Bound states of a waveguide junction with three leads

· · · A · · · ·
· · B C · D · E
· · · F G H I J
↑ · K L · · M ·
N O P · · · · ·
↓ · ↓ · · · · ·

A to P are unit squares. Each arrow continues its row or column to infinity. With hard walls, bound the eigenvalues λₙ of −∇² below the continuum.

Bounds are rounded outwards (lower ones down, upper ones up). Gaps and binding energies come from the printed numbers.

The leads are 1 wide, so the continuum's edge is π² = 9.869604. Hersch's method gives each shared border its own number p, and adds p∫ψ² over that border to the energy on one side and −p∫ψ² on the other, which changes nothing in total. Each piece then separates into intervals with these Robin coefficients at their ends (∞ at walls), and λ₁ is at least the lowest piece's level. The table gives each interval's two coefficients and its ground state, with rounded constants and coordinates measured within the piece, and adds up the exact levels, each rounded down.

piece | x ends: ground state | y ends: ground state | level ≥
A | (∞, ∞): sin(πx) | (−2.1, ∞): sinh(2.03(1−y)) | 9.86 − 4.12 = 5.74
B | (∞, −2.1): sinh(2.03x) | (∞, ∞): sin(πy) | −4.12 + 9.86 = 5.74
C | (2.1, ∞): sin(2.31(1−x)) | (−0.6, 2.1): sin(0.399(1−y) + 0.19) | 5.33 + 0.15 = 5.48
D | (∞, ∞): sin(πx) | (−2.1, ∞): sinh(2.03(1−y)) | 9.86 − 4.12 = 5.74
E | (∞, ∞): sin(πx) | (−2.1, ∞): sinh(2.03(1−y)) | 9.86 − 4.12 = 5.74
F | (∞, 2): sin(2.29x) | (−0.2, 0.6): cos(0.497y + 0.38) | 5.23 + 0.24 = 5.47
G | (−2, 0.1): cosh(2.06(1−x) + 0.049) | (∞, ∞): sin(πy) | −4.25 + 9.86 = 5.61
H | (−0.1, 0.3): cos(0.399x + 0.25) | (∞, 2.1): sin(2.31y) | 0.15 + 5.33 = 5.48
I | (−0.3, 0.9): sin(0.524(1−x) + 0.53) | (2.1, ∞): sin(2.31(1−y)) | 0.27 + 5.33 = 5.60
J | (−0.9, ∞): sin(0.542(1−x)) | (∞, 2.1): sin(2.31y) | 0.29 + 5.33 = 5.62
K | (∞, −0.1): sin(1.50x) | (0.5, ∞): sin(1.84(1−y)) | 2.26 + 3.37 = 5.63
L | (0.1, ∞): sin(1.63(1−x)) | (∞, 0.2): sin(1.69y) | 2.66 + 2.85 = 5.51
M | (∞, ∞): sin(πx) | (∞, −2.1): sinh(2.03y) | 9.86 − 4.12 = 5.74
N | (∞, 0): sin(πx/2) | (2.08, 2.08): cos(1.75y − 0.87) | 2.46 + 3.04 = 5.50
O | (0, −2): cosh(2.07x) | (∞, ∞): sin(πy) | −4.27 + 9.86 = 5.59
P | (2, ∞): sin(2.29(1−x)) | (2.08, −0.5): sin(0.592y + 0.28) | 5.23 + 0.35 = 5.58

The leads at N and P, with p = −2.08, have π² − 2.08² ≥ 5.54. So λ₁ ≥ 5.47.

Cutting off a lead 1.5 widths down with a Robin wall of coefficient κ leaves a tail that costs at least its threshold minus κ². So λₙ is at least the smaller of that and the cut region's n-th level, which finite elements bound by Lehmann–Goerisch. The same functions, with tails that decay at the rate κ, give upper bounds. Binding is the edge minus the upper bound.

n | κ | lower | upper | binding/edge | gap/binding
1 | 1.694 | 6.99877 | 6.99889 | 29.1% | 0.0042%
2 | 1.622 | 7.23704 | 7.23717 | 26.7% | 0.0049%
3 | 1.53 | 7.52637 | 7.52650 | 23.7% | 0.0055%
4 | 1.308 | 8.15736 | 8.15752 | 17.3% | 0.0093%
5 | 0.9982 | 8.87250 | 8.87275 | 10.1% | 0.025%
6 | 0.8523 | 9.14249 | 9.14280 | 7.36% | 0.043%

Neumann cuts at the arrows' tails leave level 7 at or above 10.57, so exactly six levels lie below the edge. The maps give the trial probabilities in percent (uncertified), with the sign of ψ, or ± where both signs matter.

n = 1, with 1% in the leads:
 ·  ·  ·  1  ·  ·  ·  ·
 ·  ·  2 16  ·  2  · <1
 ·  ·  · 28  9 10  8  2
 ·  ·  5 10  ·  ·  1  ·
<1  1  4  ·  ·  ·  ·  ·

n = 2, with 1% in the leads:
  ·   ·   ·  <1   ·   ·   ·   ·
  ·   ·  −1  −4   ·  +4   ·  +1
  ·   ·   ·  −6  ±1 +23 +33  +8
  ·   ·  −3  −3   ·   ·  +5   ·
 −1  −1  −5   ·   ·   ·   ·   ·

n = 3, with 9% in the leads:
  ·   ·   ·  −1   ·   ·   ·   ·
  ·   ·  −2 −10   ·  <1   ·  <1
  ·   ·   ·  −7  −1  <1  +1  +1
  ·   ·  +8  ±1   ·   ·  <1   ·
+15 +15 +29   ·   ·   ·   ·   ·

n = 4, with 20% in the leads:
  ·   ·   ·  +1   ·   ·   ·   ·
  ·   ·  +1  +5   ·  <1   ·  <1
  ·   ·   ·  ±1  <1  <1  <1  <1
  ·   ·  −8  −3   ·   ·  <1   ·
+43  ±7 −11   ·   ·   ·   ·   ·

n = 5, with 2% in the leads:
  ·   ·   ·  −3   ·   ·   ·   ·
  ·   ·  −5 −17   ·  +5   ·  −3
  ·   ·   ·  +4  +9 +18 −10 −13
  ·   ·  <1  +4   ·   ·  −2   ·
 +1  −1  −3   ·   ·   ·   ·   ·

n = 6, with 5% in the leads:
  ·   ·   ·  −3   ·   ·   ·   ·
  ·   ·  −3 −12   ·  −4   ·  +2
  ·   ·   ·  +9  ±2 −15  +6 +10
  ·   ·  +3 +15   ·   ·  +1   ·
 +1  −2  −7   ·   ·   ·   ·   ·